Closing an energy window from both sides: 9 electrons in 8 orbitals of the radical [CH2]C=N with its N–H7 bond stretched to 2.10 Å

The radical C₂H₄N (SMILES [CH2]C=N, with its heavy atoms numbered from the left), with its N–H7 bond stretched from 1.02 to 2.10 Å. Bond lengths in Å: C1–C2 1.39; C2–N 1.30. We keep 9 electrons in 8 atom-centred combinations of ROHF/cc-pVDZ orbitals of the doublet, and freeze the other 14. They are 1 = sp(C2→N), 2 = sp(N→C2), 3 = p(N→H7), 4 = s(H7), 5 = sp(N), 6 = pz(C2), 7 = pz(N), 8 = pz(C1).

H = Σ h_pq E_pq + ½ Σ (pq|rs)(E_pq E_rs − δ_qr E_ps), where E_pq = a_p†a_q + b_p†b_q, and a and b annihilate up and down electrons. Our bounds are for this finite model, defined by these rounded integrals, with h_pq = h_qp, (pq|rs) = (qp|rs) = (rs|pq) and all others zero. Repulsion integrals under 6 were replaced by their mean field. All energies are in millihartree.
h11 = −3699, h22 = −4771, h33 = −4211, h44 = −2311, h55 = −4341, h66 = −3188, h77 = −4232, h88 = −2186, h12 = −677, h13 = −3, h14 = −10, h15 = −87, h23 = −18, h24 = 6, h25 = −194, h34 = 40, h35 = −63, h45 = −36, h67 = −112, h68 = −81, h78 = −23
(11|11) = 826, (11|22) = 587, (11|33) = 431, (11|44) = 210, (11|55) = 378, (11|66) = 631, (11|77) = 443, (11|88) = 306, (22|22) = 1011, (22|33) = 710, (22|44) = 248, (22|55) = 629, (22|66) = 428, (22|77) = 731, (22|88) = 236, (33|33) = 696, (33|44) = 279, (33|55) = 640, (33|66) = 342, (33|77) = 629, (33|88) = 214, (44|44) = 600, (44|55) = 251, (44|66) = 189, (44|77) = 248, (44|88) = 173, (55|55) = 779, (55|66) = 303, (55|77) = 650, (55|88) = 187, (66|66) = 633, (66|77) = 357, (66|88) = 321, (77|77) = 712, (77|88) = 210, (88|88) = 577
(12|12) = 18, (15|15) = 19, (16|16) = 75, (17|17) = 6, (23|23) = 77, (25|25) = 28, (27|27) = 86, (34|34) = 7, (35|35) = 96, (37|37) = 36, (57|57) = 98, (67|67) = 7
(11|12) = 34, (11|13) = −14, (11|14) = −10, (11|15) = −72, (11|23) = −7, (11|25) = 21, (11|34) = −10, (11|35) = −13, (11|68) = −17, (22|12) = 25, (22|15) = −9, (22|23) = −8, (22|25) = 33, (22|34) = −31, (22|35) = −10, (22|68) = −12, (22|78) = 9, (33|13) = 10, (33|15) = 18, (33|23) = 9, (33|25) = 18, (33|34) = −25, (33|35) = 28, (33|67) = −9, (33|68) = −7, (33|78) = 9, (44|13) = 9, (44|23) = 15, (44|34) = −11, (44|35) = 36, (55|12) = −16, (55|13) = 11, (55|15) = 50, (55|23) = −30, (55|25) = −26, (55|34) = −27, (55|35) = −6, (55|67) = −17, (55|68) = −7, (55|78) = 9, (66|12) = 7, (66|13) = −10, (66|14) = −7, (66|15) = −51, (66|25) = 19, (66|34) = −7, (66|35) = −11, (66|67) = −11, (66|68) = −9, (77|13) = 7, (77|15) = 17, (77|23) = −7, (77|25) = 24, (77|34) = −24, (77|67) = −8, (77|68) = −8, (77|78) = 9, (88|15) = −20, (88|23) = 8, (88|25) = 7, (88|67) = −7, (88|78) = 6
(12|15) = −8, (12|67) = 7, (13|35) = 10, (15|25) = −11, (15|35) = 6, (16|17) = 11, (16|18) = −8, (16|27) = 24, (16|56) = −11, (16|57) = 13, (17|27) = 8, (17|57) = 10, (23|25) = −8, (23|35) = 46, (25|35) = −17, (26|27) = 7, (27|37) = 7, (27|57) = 53, (35|45) = −7, (37|57) = 9, (56|57) = −10

We want a narrow window on the energy E of the lowest doublet. Is the lower bound or the trial state more at fault? The variational 2-RDM (two-electron reduced density matrix) lower bound, or bootstrap, is a semidefinite program. Its unknowns are the one- and two-body moments (expectation values), and it minimizes ⟨H⟩ under conditions that the true state meets. The moments that it finds, the minimizer, need not be those of any state. They can be taken real, and averaged over spin rotations and the changes of orbitals' signs that leave H unchanged. For an open shell, averaging over rotations makes the program smaller but the bound weaker. We start with the sum rules ⟨N⟩ = 9, ⟨E_pq N⟩ = 9⟨E_pq⟩ and ⟨S²⟩ = ¾, and with ⟨O†O⟩ ≥ 0 for every O that removes two electrons (the P condition), adds two (Q) or moves one (G). At each step we try further conditions, going on to larger ones, up to a limit, if none gains much. We shortlist them by their results, and from that list keep the cheapest that gains at least half as much as the best. We then try some larger trial states, and take the smallest that would gain more than that condition did. As if full CI were out of reach, we allow at most 1999 coefficients.

For orbital 1, say, α1 = a1†a1, β1 = b1†b1, α1′ = 1 − α1, n1 = E11, m1 = 2 − n1, q1 = n1 − 1, S1 is its spin, and z1 and s1 project on zero and single occupation. A configuration lists the number of electrons in each orbital. The upper bound comes from a cheap configuration-interaction (CI) trial state, here CI with a fixed number of electrons in each group of orbitals (2 in {1,2}, 2 in {3,4}, 3 in {5,8}, 2 in {6,7}), at −20367.164. Its main configurations, with their weights rounded down, are 11112111 31.2%, 02112111 16.1%, 11112021 9.4%, 20112111 8.9%, 11112201 4.7%, 20112021 4.3%. We pair the orbitals whose charges are most anticorrelated in the minimizer, and later add configurations in order of their gains in perturbation theory. Numbers are computed in floating point unless they are called proved. Proved bounds are rounded outwards. Unproved energies and gains can be off by 1 in their last digit, as we round them so that they add up. Working uses the printed numbers, an expectation value given without working uses the unrounded moments, and a 0 may be a small number rounded.

Step 1. P, Q and G give −20468.156, which leaves a gap of 100.992. We show a few of the moments, rounded, in units of 10⁻⁴. We mostly pick ones that differ a lot from the trial state's, or that a test below depends on.
moment | meaning | trial state | minimizer
q6q8 | excess electrons in pz(C2) times excess electrons in pz(C1) | 0 | −1246
S3·S7 | spin correlation of p(N→H7) and pz(N) | 484 | 910
S3·S8 | spin correlation of p(N→H7) and pz(C1) | 0 | 596
S6·S8 | spin correlation of pz(C2) and pz(C1) | 0 | −2991
S7·S8 | spin correlation of pz(N) and pz(C1) | 0 | 1136
E25 | an electron from sp(N) to sp(N→C2) | 0 | 13
E86 | an electron from pz(C2) to pz(C1) | 0 | 5635
Against the trial state, the minimizer changes the terms of H that move no electrons by +7.37. Among the others, it saves most on moving an electron from pz(C2) to pz(C1) (−157.59).

Erdahl's T1 condition is ⟨O†O + OO†⟩ ≥ 0 for any sum O of products of three annihilators. The three-body terms cancel. T2 is like T1, but for products of a creator followed by two annihilators. The negative eigenvalues of the whole T1 matrix, over spin orbitals, add up to −6514 in those units, with most weight on products of the orbitals 678 (16%), 347 (10%), 348 (6%) and 268 (5%). Those of T2 add up to −27289, led by 6†68 (3%), 6†67 (3%), 8†67 (3%) and 7†34 (2%).

To find the numbered tests, we scan thousands of simple inequalities at the minimizer, and pick a few that it breaks, favouring short ones with a large estimated gain.

(1) An odd number of electrons in pz(C2), pz(N) and pz(C1) leaves a net spin. With Y = q6 + q7 + q8 and T = S6 + S7 + S8, Y + 2Tz is odd, so its square is at least 1, and averaging over rotations gives 3Y² + 4T² ≥ 3.
⟨Y²⟩ = ⟨3 − s6 − s7 − s8 + 2 q6q7 + 2 q6q8 + 2 q7q8⟩ = 30000 − 6539 − 7319 − 8357 + 2(−2207) + 2(−1246) + 2(−390) = 99
⟨T²⟩ = ⟨¾ s6 + ¾ s7 + ¾ s8 + 2 S6·S7 + 2 S6·S8 + 2 S7·S8⟩ = ¾(6539) + ¾(7319) + ¾(8357) + 2(−3524) + 2(−2991) + 2(1136) ≈ 5903
⟨3Y² + 4T² − 3⟩ = 3(99) + 4(5903) − 30000 = −6091, which is impossible. The trial state gives 638.

(2) Let T = S3 + S4, the spin of p(N→H7) and s(H7), and R = S − T. They must couple to spin ½, so T·S = ½(S² + T² − R²) is 0 if T² = 0, and otherwise has these ranges: T² = ¾, −¼ to ¾; T² = 2, −½ to 1. So T² − T·S ≥ 0.
⟨T·R⟩ = ⟨S1·S3 + S2·S3 + S3·S5 + S3·S6 + S3·S7 + S3·S8 + S1·S4 + S2·S4 + S4·S5 + S4·S6 + S4·S7 + S4·S8⟩ = −407 + 381 + 9 + (−422) + 910 + 596 + 354 + (−384) + 0 + 294 + (−465) + (−303) = 563
With T·S = T² + T·R, ⟨T² − T·S⟩ = ⟨−T·R⟩ = −563, which is impossible. The trial state gives 153. Mixing in 563/716 ≈ 79% of the trial state would repair it, so alone it can close at most that much of the gap.

T2′ extends T2 by letting each of its two squares add its own single annihilators, on any of the same orbitals, to O. Braces limit O to some orbitals. Three sets in braces give the orbitals for each of O's three factors. Doublet or quartet limits O to that spin. We can ask that a few orbitals have a positive reduced density matrix, with only the electron numbers and spins that the other orbitals can complete. Its higher moments are new unknowns, shared with any other condition on those orbitals.
A condition's cost is its number of Lagrange multipliers: one for an equation or inequality, and r(r + 1)/2 for each spin block with r rows, which makes 6304 for P, Q and G. Its least eigenvalue is that of its matrix at the current minimizer, in the moments' units, with a row for each distinct product of operators. Its gain is the rise in the bound when we add it and solve again. A density matrix has a row for each allowed state. Higher moments are chosen to make the least eigenvalue as large as possible, even where kept conditions share them.
To search for good orbitals for a type of condition, we estimate the gains of many choices, solve with up to three of the most promising, and list the best. Other candidates may just take the orbitals of a numbered test. In all we solve with 11 conditions, and list 8.
condition | cost | least eigenvalue | gain
(2) alone | 1 | – | 1.087
(1) alone | 1 | – | 3.093
(2) for every choice of orbitals | 28 | – | 1.087
density matrix of {6,7,8} | 105 | −20 | 3.849
T2 on {6,7,8}†{6,7}{6,8} | 276 | −321 | 3.426
quartet T2 on {2,6,7,8} | 300 | −322 | 3.493
T2′ on {6,7,8} | 606 | −321 | 3.497
T1 on {2,7}{1,4,6}{3,4,8} | 731 | −278 | 3.908
We keep (1) alone, and the gap falls to 97.899.

We can also lower the upper bound. The trial state has 152 coefficients, one for each spin-adapted configuration, and we try some with more.
trial state | coefficients | fall in energy
the same CI with 11112210, 11112120, 11112012, 02112210, 20112120, 02112012, 12111021 and 02112120 added | 180 | 22.712
CI with at most three singly occupied orbitals | 1400 | −455.090
multireference CISD (up to two electrons moved from 11112111 or 02112111) | 1482 | 52.248
multireference CISD (up to two electrons moved from 11112111, 02112111 or 11112021) | 1580 | 62.267
We move to the same CI with 11112210, 11112120, 11112012, 02112210, 20112120, 02112012, 12111021 and 02112120 added, at −20389.876, and the gap falls to 75.187.

Step 2.
moment | meaning | trial state | minimizer
s8 | pz(C1) singly occupied | 9650 | 8281
S1·S7 | spin correlation of sp(C2→N) and pz(N) | −238 | −420
S3·S7 | spin correlation of p(N→H7) and pz(N) | 541 | 1044
S6·S8 | spin correlation of pz(C2) and pz(C1) | −828 | −2697
E86 | an electron from pz(C2) to pz(C1) | 1683 | 5553

The negative eigenvalues of T1 add up to −4453, led by 347 (10%), 348 (4%), 127 (4%) and 124 (3%). Those of T2 add up to −21638, led by 3†34 (3%), 3†37 (2%), 7†34 (2%) and 3†47 (2%).

(3) An odd number of electrons in sp(C2→N), sp(N→C2) and pz(N) leaves a net spin. With Y = q1 + q2 − q7 and T = S1 + S2 + S7, Y + 2Tz is odd, so 3Y² + 4T² ≥ 3.
⟨Y²⟩ = ⟨3 − s1 − s2 − s7 + 2 q1q2 − 2 q1q7 − 2 q2q7⟩ = 30000 − 5589 − 5582 − 7262 + 2(−4395) − 2(490) − 2(−485) = 2767
⟨T²⟩ = ⟨¾ s1 + ¾ s2 + ¾ s7 + 2 S1·S2 + 2 S1·S7 + 2 S2·S7⟩ = ¾(5589) + ¾(5582) + ¾(7262) + 2(−4164) + 2(−420) + 2(355) ≈ 5367
⟨3Y² + 4T² − 3⟩ = 3(2767) + 4(5367) − 30000 = −231, which is impossible. The trial state gives 126.

(4) This tests the amplitude for moving two electrons from p(N→H7) and pz(C2) to s(H7) and pz(N) with the T1 operators u = a3a4b7, v = a3b3a6 and w = b3a4a7, writing (u,v) for ⟨u†v + vu†⟩.
(u,u) = ⟨α3α4β7 + α3′α4′β7′⟩ = ⟨¼ + ¼ q3q4 + ¼ q3q7 + ¼ q4q7 + ⅓ S3·S4 − ⅓ S3·S7 − ⅓ S4·S7⟩ = 2500 + ¼(−1608) + ¼(−325) + ¼(325) + ⅓(−5995) − ⅓(1044) − ⅓(−930) ≈ 62
(v,v) = ⟨α3β3α6 + α3′β3′α6′⟩ = ⟨½ − ½ s3 + ½ q3q6⟩ = 5000 − ½(8244) + ½(84) = 920
(w,w) = ⟨β3α4α7 + β3′α4′α7′⟩ = ⟨¼ + ¼ q3q4 + ¼ q3q7 + ¼ q4q7 − ⅓ S3·S4 − ⅓ S3·S7 + ⅓ S4·S7⟩ = 2500 + ¼(−1608) + ¼(−325) + ¼(325) − ⅓(−5995) − ⅓(1044) + ⅓(−930) ≈ 3438
(u,v) = ⟨−a4†b7†b3a6⟩ = ⟨−⅙ E43E76 − ⅓ E73E46⟩ = −⅙(6212) − ⅓(−2699) ≈ −136
(u,w) = ⟨−a3†b7†b3a7⟩ = ⟨⅔ S3·S7⟩ = ⅔(1044) = 696
(v,w) = ⟨−a4†a7†a6a3⟩ = ⟨−⅙ E43E76 + ⅙ E73E46⟩ = −⅙(6212) + ⅙(−2699) ≈ −1485
For O = 2u − v − w, (O,O) = 4(62) + 920 + 3438 − 4(−136) − 4(696) + 2(−1485) = −604, which is impossible. The trial state gives 635. So alone it can close at most 604/1239 ≈ 49% of the gap.

We solve with 19 conditions, and list 9. From a long list like this one we also drop some at random, but never the best of all.
condition | cost | least eigenvalue | gain
(4) alone | 1 | – | 0.353
density matrix of {1,2,7} | 105 | −1.7 | 0.532
(3) for every choice of orbitals | 168 | – | 0.068
doublet T1 on {2,4}{3,4}{1,2,3,7,8} | 435 | −274 | 1.110
T1 on {2,7}{1,4,6}{3,4,8} | 731 | −150 | 0.815
density matrices of {1,2,3,5} and {1,2,3,6} | 1888 | −1.0 | 5.960
quartet T2 on {1,2,3,4,6,7,8}†{1,3,4,7}{2,3,4,7} | 2485 | −104 | 2.787
T1 on {1,2,3,5,6,7} | 2695 | −43 | 3.240
T1 on {1,3,4}{1,2,4,5}{2,3,5,7,8} | 3332 | −304 | 3.163
We keep the density matrices of {1,2,3,5} and {1,2,3,6}, and the gap falls to 69.227.

trial state | coefficients | fall in energy
the same CI with 20112210, 20112012 and 11022120 added | 186 | 16.810
the same CI with 20112210, 20112012, 11022120, 11202210, 11112102, 21111111, 11022210 and 02022210 added | 210 | 22.605
CI with at most one singly occupied orbital | 280 | −1326.997
multireference CISD (up to two electrons moved from 11112111 or 02112111) | 1482 | 29.536
We move to the same CI with 20112210, 20112012 and 11022120 added, at −20406.686, and the gap falls to 52.417.

Step 3. The unit is now 10⁻³.
moment | meaning | trial state | minimizer
s3 | p(N→H7) singly occupied | 868 | 823
s8 | pz(C1) singly occupied | 912 | 825
S3·S7 | spin correlation of p(N→H7) and pz(N) | 75 | 104
S6·S8 | spin correlation of pz(C2) and pz(C1) | −173 | −258
E86 | an electron from pz(C2) to pz(C1) | 337 | 552
Against the trial state, the minimizer changes the terms of H that move no electrons by +17.13. Among the others, it saves most on moving an electron from pz(C2) to pz(C1) (−59.85), then an electron from p(N→H7) to s(H7) (−19.14).

The negative eigenvalues of T1 add up to −412, led by 347 (11%), 348 (6%), 678 (4%) and 123 (3%). Those of T2 add up to −1939, led by 3†34 (3%), 7†34 (2%), 3†37 (2%) and 3†47 (2%).

(5) This tests the amplitude for moving two electrons from s(H7) and pz(C2) to p(N→H7) and pz(N) with the T1 operators u = a3a4b7, v = b3a4a7 and w = a4b4a6.
(u,u) = ⟨α3α4β7 + α3′α4′β7′⟩ = ⟨¼ + ¼ q3q4 + ¼ q3q7 + ¼ q4q7 + ⅓ S3·S4 − ⅓ S3·S7 − ⅓ S4·S7⟩ = 5
(v,v) = ⟨β3α4α7 + β3′α4′α7′⟩ = ⟨¼ + ¼ q3q4 + ¼ q3q7 + ¼ q4q7 − ⅓ S3·S4 − ⅓ S3·S7 + ⅓ S4·S7⟩ = 344
(w,w) = ⟨α4β4α6 + α4′β4′α6′⟩ = ⟨½ − ½ s4 + ½ q4q6⟩ = 80
(u,v) = ⟨−a3†b7†b3a7⟩ = ⟨⅔ S3·S7⟩ = 70
(u,w) = ⟨a3†b7†b4a6⟩ = ⟨⅙ E34E76 + ⅓ E74E36⟩ = −6
(v,w) = ⟨−a7†b3†b4a6⟩ = ⟨−⅓ E34E76 − ⅙ E74E36⟩ = −110
For O = 3u − v − w, (O,O) = 9(5) + 344 + 80 − 6(70) − 6(−6) + 2(−110) = −135, which is impossible. The trial state gives 61.

(6) W = 5 S3·S4 − 3 S3·S7 vanishes unless p(N→H7) has an unpaired electron. If only orbital 4 has one too, W ≥ −15/4, and if only 7 has, W ≥ −¾. If both have, W is ½ in the quartet and −4 or 3 in the doublets. So W ≥ −4 s3.
⟨4 s3 + 5 S3·S4 − 3 S3·S7⟩ = 4(823) + 5(−603) − 3(104) = −35, which is impossible. The trial state gives 114.

We solve with 17 conditions, and list 9.
condition | cost | least eigenvalue | gain
T1 on {4}{3,4}{6,7} | 24 | −18 | 0.566
density matrix of {3,4,7} | 105 | −2.2 | 1.175
(6) for every choice of orbitals | 336 | – | 0.116
density matrix of {3,4,6,7} | 944 | −0.65 | 2.207
T1 on {1,2,3,5,6,7} | 2695 | −2.4 | 0.476
doublet T1 on {6,7,8}{1,4,6,8}{1,2,3,7,8} | 2775 | −31 | 3.078
T1 on {6,7,8}{1,4,6,8}{1,2,3,7,8} | 3181 | −31 | 3.244
T1 on {1,2,3,4,6,7,8} | 6958 | −32 | 4.540
T2′ on {3,4,7,8}†{2,4,7,8}{2,3,4,6,7} | 10912 | −46 | 3.763
We keep doublet T1 on {6,7,8}{1,4,6,8}{1,2,3,7,8}, and the gap falls to 49.339.

trial state | coefficients | fall in energy
the same CI with 11022210, 11202210 and 11112102 added | 195 | 2.857
CISD (up to two electrons moved from 11112111) | 1372 | −9.058
multireference CISD (up to two electrons moved from 11112111 or 02112111) | 1482 | 12.726
multireference CISD (up to two electrons moved from 11112111, 02112111 or 20112111) | 1592 | 33.917
We move to multireference CISD (up to two electrons moved from 11112111 or 02112111), at −20419.412, and the gap falls to 36.613.

Step 4. The unit is now 10⁻⁴.
moment | meaning | trial state | minimizer
s3 | p(N→H7) singly occupied | 8897 | 8180
s4 | s(H7) singly occupied | 8931 | 8276
q3q4 | excess electrons in p(N→H7) times excess electrons in s(H7) | −1055 | −1673
E43 | an electron from p(N→H7) to s(H7) | 5719 | 7225
E43n4 | an electron from p(N→H7) to s(H7), times electrons in s(H7) | 3029 | 4002

The negative eigenvalues of T1 add up to −2105, led by 347 (5%), 124 (4%), 346 (4%) and 344 (3%). Those of T2 add up to −11624, led by 3†34 (3%), 4†34 (2%), 3†47 (2%) and 3†37 (2%).

(7) This tests the amplitude for moving two electrons from sp(N) to p(N→H7) and s(H7) with the T1 operators u = a3a4b4, v = a3b3a4 and w = a4a5b5.
(u,u) = ⟨α3α4β4 + α3′α4′β4′⟩ = ⟨½ − ½ s4 + ½ q3q4⟩ = 26
(v,v) = ⟨α3β3α4 + α3′β3′α4′⟩ = ⟨½ − ½ s3 + ½ q3q4⟩ = 74
(w,w) = ⟨α4α5β5 + α4′α5′β5′⟩ = ⟨½ + ½ q4 − ½ m5 + z5 − ½ q4m5⟩ = 5154
(u,v) = ⟨b4†b3 − b4†b3α3 − b4†b3α4⟩ = ⟨−½ E43n4 + ½ E43m3⟩ = −39
(u,w) = ⟨−a3†b4†b5a5⟩ = ⟨−½ E35E45⟩ = −377
(v,w) = ⟨a3†b3†b5a5⟩ = ⟨½ E35²⟩ = −194
For O = 10u + 5v + w, (O,O) = 100(26) + 25(74) + 5154 + 100(−39) + 20(−377) + 10(−194) = −3776, which is impossible. The trial state gives 4953.

We solve with 8 conditions, and list 7.
condition | cost | least eigenvalue | gain
(7) with any coefficients | 6 | −31 | 0.147
density matrix of {3,4,5} | 105 | −3.5 | 0.445
quartet T1 | 1596 | −21 | 0.369
quartet T2 on {3,4,5,6,7,8} | 4095 | −69 | 0.819
T1 on {1,2,3,4,6,7,8} | 6958 | −78 | 1.462
T2′ on {3,4,6,7,8} | 10455 | −175 | 2.940
all of T1 | 15792 | −95 | 4.075
We keep T2′ on {3,4,6,7,8}, and the gap falls to 33.673.

trial state | coefficients | fall in energy
the same CI with 20022021, 20202021 and 20202201 added | 1485 | 11.398
the same CI with 20022021, 20202021, 20202201, 20022210, 20202012, 20202210, 20022201 and 20022012 added | 1490 | 17.551
multireference CISD (up to two electrons moved from 11112111, 02112111 or 20112111) | 1592 | 21.191
We move to the same CI with 20022021, 20202021 and 20202201 added, at −20430.810, and the gap falls to 22.275.

Step 5.
moment | meaning | trial state | minimizer
s3 | p(N→H7) singly occupied | 8565 | 8185
q6q8 | excess electrons in pz(C2) times excess electrons in pz(C1) | −1085 | −1309
S4·S8 | spin correlation of s(H7) and pz(C1) | −742 | −537
S6·S8 | spin correlation of pz(C2) and pz(C1) | −2236 | −2452
E86 | an electron from pz(C2) to pz(C1) | 4829 | 5477
Against the trial state, the minimizer changes the terms of H that move no electrons by +13.63. Among the others, it saves most on moving an electron from pz(C2) to pz(C1) (−18.20), then an electron from p(N→H7) to s(H7) (−11.64).

The negative eigenvalues of T1 add up to −1571, led by 124 (6%), 128 (4%), 127 (4%) and 123 (4%). Those of T2 add up to −7389, led by 5†57 (2%), 4†12 (2%), 7†12 (1%) and 5†25 (1%).

(8) This tests the amplitude for moving two electrons from sp(C2→N) and sp(N→C2) to pz(C2) and pz(N) with the T1 operators u = a6a7a8 and v = a1a2a8.
(u,u) = ⟨α6α7α8 + α6′α7′α8′⟩ = ⟨¼ + ¼ q6q7 + ¼ q6q8 + ¼ q7q8 + ⅓ S6·S7 + ⅓ S6·S8 + ⅓ S7·S8⟩ = 2500 + ¼(−2286) + ¼(−1309) + ¼(−419) + ⅓(−3420) + ⅓(−2452) + ⅓(1384) = 0.5
(v,v) = ⟨α1α2α8 + α1′α2′α8′⟩ = ⟨¼ + ¼ q1q2 + ¼ q1q8 + ¼ q2q8 + ⅓ S1·S2 + ⅓ S1·S8 + ⅓ S2·S8⟩ = 2500 + ¼(−4446) + ¼(47) + ¼(−48) + ⅓(−4088) + ⅓(−216) + ⅓(166) ≈ 8.9
(u,v) = ⟨a6†a7†a2a1⟩ = ⟨⅙ E61E72 − ⅙ E71E62⟩ = ⅙(147) − ⅙(221) ≈ −12.3
For O = 2u + v, (O,O) = 4(0.5) + 8.9 + 4(−12.3) ≈ −38, which is impossible. The trial state gives 72.

condition | cost | least eigenvalue | gain
(8) with any coefficients | 3 | −8.4 | 0.042
T1 on {8}{1,6}{2,7} | 46 | −8.4 | 0.042
quartet T1 | 1596 | −26 | 0.300
quartet T2 on {1,2,3,4,5,6,7} | 10878 | −50 | 0.995
doublet T1 | 14196 | −71 | 2.694
all of T1 | 15792 | −71 | 2.732
T2 on {1,2,3,4,5}†{1,2,3,4,5}{2,3,4,5,7} | 17385 | −74 | 1.034
We keep doublet T1, and the gap falls to 19.581.

trial state | coefficients | fall in energy
the same CI with 20022210, 20202210 and 20202012 added | 1488 | 4.502
the same CI with 20022210, 20202210, 20202012, 20022120, 20022201, 20022012, 20202120 and 20202102 added | 1493 | 8.985
multireference CISD (up to two electrons moved from 11112111, 02112111 or 20112111) | 1592 | 9.793
We move to the same CI with 20022210, 20202210 and 20202012 added, at −20435.312, and the gap falls to 15.079.

Step 6.
moment | meaning | trial state | minimizer
q3 | excess electrons in p(N→H7) | −128 | −282
q4 | excess electrons in s(H7) | 131 | 376
S4·S8 | spin correlation of s(H7) and pz(C1) | −702 | −525
E43 | an electron from p(N→H7) to s(H7) | 6898 | 7210
E86 | an electron from pz(C2) to pz(C1) | 5191 | 5451

The negative eigenvalues of T1 add up to −35, led by 128 (40%), 678 (37%), 157 (9%) and 127 (4%). Those of T2 add up to −1994, led by 5†45 (4%), 5†57 (4%), 5†35 (3%) and 5†15 (3%).

We solve with 5 conditions, and list 4.
condition | cost | least eigenvalue | gain
quartet T1 | 1596 | −8.8 | 0.038
quartet T2 on {1,2,3,4,5,7} | 4095 | −20 | 0.268
all of T1 | 15792 | −8.8 | 0.038
T2 on {1,2,3,4,5,7}†{2,3,4,5,7}{1,2,3,4,5,7} | 26250 | −20 | 0.498
The last addition has cut the gain of all of T1 from 2.732 to 0.038. We keep quartet T2 on {1,2,3,4,5,7}, and the gap falls to 14.811.

trial state | coefficients | fall in energy
the same CI with 20022120, 20022201 and 20022012 added | 1491 | 3.384
the same CI with 20022120, 20022201, 20022012, 20202120, 20202102, 20110221, 20220111 and 11220021 added | 1499 | 4.888
multireference CISD (up to two electrons moved from 11112111, 02112111 or 20112111) | 1592 | 5.291
We move to the same CI with 20022120, 20022201 and 20022012 added, at −20438.696, and the gap falls to 11.427.

We stop here, as the conditions' gains have become small next to their total so far.

These six additions cost 33410. Leaving out each addition in turn would lose 0.000, 1.329, 0.000, 1.771, 2.284 and 0.268. So doublet T1 on {6,7,8}{1,4,6,8}{1,2,3,7,8}, for one, could now be dropped. For comparison, with the last trial state, P, Q and G would leave 15.164 with all of T1 at a cost of 15792, or 5.349 with all of T2′ at a cost of 164856.

For the member of the multiplet with Sz = S, which S₊ annihilates, instead of the average over rotations, P, Q and G alone would cost 18200 and leave an energy gap of 19.832.

For the conditions that we kept, the Lagrange multipliers write H as a constant plus terms with nonnegative expectation values (a sum-of-squares certificate, too long to print). Rounding them and the trial state, checking in exact arithmetic and rounding the result outwards proves −20450.124 ≤ E ≤ −20438.696.
Evaluating the certificate in the trial state shows where the remaining gap is, rounded so as to add up: 0.202 in P, 1.719 in Q, 3.633 in G, 0.803 in the density matrices of {1,2,3,5} and {1,2,3,6}, 1.995 in T2′ on {3,4,6,7,8}, 2.611 in doublet T1 and 0.464 in quartet T2 on {1,2,3,4,5,7}. The other conditions have under 0.001 each. Full CI, which is affordable here, gives −20442.560, so 3.864 of the gap is the trial state's own error.